Free energy of a spin-1 Heisenberg cluster of seven sites

Quantum spins a, b, c, d, e, f, g of size 1 have H = ΣJ S·S′ = a·b + a·c + a·g + b·d + b·f + c·d + c·f + d·f + e·g. With ħ and Boltzmann's constant 1, bound F = −T ln Z at T = 3.

Bounds are rounded outwards (lower ones down, upper ones up), and the gaps between them come from the printed numbers.

There are 3⁷ = 2187 states. With X = S(S + 1) = 2, the means mₙ of Hⁿ over them are m₁ = 0, m₂ = ΣJ²XX′/3 = (9×2²)/3 = 12 and, with two triangles, bdf and cdf, m₃ = (2/3)ΣΠ(JX) − ΣJ³XX′/6 = (2/3)(2×8) − 36/6 = 14/3. Exact integer traces give the next ones as 3704/9, 10630/27, 188312/9, 777350/27.

Adding angular momenta, b·(a + d + f) ≥ −4, a·(c + g) ≥ −3, (c·d + c·f + d·f) ≥ −3 and e·g ≥ −2, so H ≥ −12. Parallel spins give the ceiling 9.

Z/2187 is the mean over the spectrum of φ(x) = exp(−(1/3)x), whose derivatives alternate in sign. A Gauss, Radau or Lobatto rule replaces the spectrum by a few weighted nodes with the same first K moments. It fixes none, one or both of those two ends as nodes, and the others are the roots of an orthogonal polynomial. By Hermite's remainder it overestimates Z if it has a node at −12, and otherwise underestimates it.
K = 2: Radau gives (1/13) φ(−12) + (12/13) φ(1) ≈ 4.200 + 0.661, so F ≥ −27.815.
   Radau gives (27/31) φ(−4/3) + (4/31) φ(9) ≈ 1.3584 + 0.0064, so F ≤ −24.003.
K = 3: Lobatto gives 0.03368 φ(−12) + 0.8800 φ(−61/144) + (820/9499) φ(9) ≈ 1.839 + 1.013 + 0.004, so F ≥ −26.220.
   Gauss, from the roots of 18x² − 7x − 216, gives 0.52802 φ((7 − √15601)/36) + 0.4720 φ((7 + √15601)/36) ≈ 1.5732 + 0.1392, so F ≤ −24.684.
K = 4: Radau, from the roots of 18x² − 42x − 181, gives (7/583) φ(−12) + 0.64324 φ((7 − √411)/6) + 0.34475 φ((7 + √411)/6) ≈ 0.6556 + 1.3447 + 0.0758, so F ≥ −25.263.
   Radau, from the roots of 3537x² + 9387x − 28094, gives 0.33545 φ(−4.442) + 0.62270 φ(1.788) + 0.041851 φ(9) ≈ 1.475 + 0.343 + 0.002, so F ≤ −24.867.
K = 5: Lobatto, from the roots of 331731x² + 293793x − 2883394, gives 0.005530 φ(−12) + 0.44760 φ(−3.4241) + 0.51425 φ(2.5385) + 0.03262 φ(9) ≈ 0.3019 + 1.4015 + 0.2206 + 0.0016, so F ≥ −25.037.
   Gauss, from the roots of x³ − 0.6685x² − 34.04x + 3.356, gives 0.1905 φ(−5.561) + 0.6471 φ(0.09843) + 0.1624 φ(6.131) ≈ 1.216 + 0.626 + 0.021, so F ≤ −24.937.
K = 6: Radau, from the roots of x³ − 3.09642x² − 28.3712x + 27.7695, gives 0.002615 φ(−12) + 0.2863 φ(−4.527) + 0.5942 φ(0.9145) + 0.1169 φ(6.709) ≈ 0.143 + 1.295 + 0.438 + 0.012, so F ≥ −24.978.
   Radau, from the roots of x³ + 3.7511x² − 22.307x − 31.749, gives 0.1095 φ(−6.447) + 0.56231 φ(−1.2484) + 0.3058 φ(3.945) + 0.02240 φ(9) ≈ 0.939 + 0.853 + 0.082 + 0.001, so F ≤ −24.956.

Twenty traces took 4 s. Gaps are relative to −T ln 2187 − F, which is 1.89 at the last row's midpoint, and K = 11 is skipped.
K | F ≥ | F ≤ | gap
6 | −24.978 | −24.956 | 1.2%
7 | −24.9649 | −24.9608 | 0.22%
8 | −24.96253 | −24.96181 | 0.038%
9 | −24.96210 | −24.96198 | 0.0063%
10 | −24.962032 | −24.962015 | 0.00090%
12 | −24.96202045 | −24.96202018 | 1.4×10⁻⁵%
For the lower bound at K = 6, the bond-by-bond floor −18 gives −25.007, and the floor −9.73 from a certified diagonalization gives −24.970.

The susceptibility has χT = tr M²e^(−H/T)/Z, with M = ΣSᶻ. The same rules bound that trace, on the spectrum weighted by M², and it is divided by the opposite bound on Z. The mean of M² over all states is ΣX/3 = 14/3, that of M²H is (2/9)ΣJXX′ = 8, and higher powers of H give 1916/27, 956/3, 237436/81, 1470788/81. With K = 12:
T | F ≥ | F ≤ | χT ≥ | χT ≤
12 | −92.778 | −92.777 | 4.050 | 4.051
6 | −47.117 | −47.116 | 3.529 | 3.530
3 | −24.963 | −24.962 | 2.718 | 2.719
3/2 | −15.023 | −15.021 | 1.725 | 1.727
3/4 | −11.45 | −11.35 | 0.80 | 1.12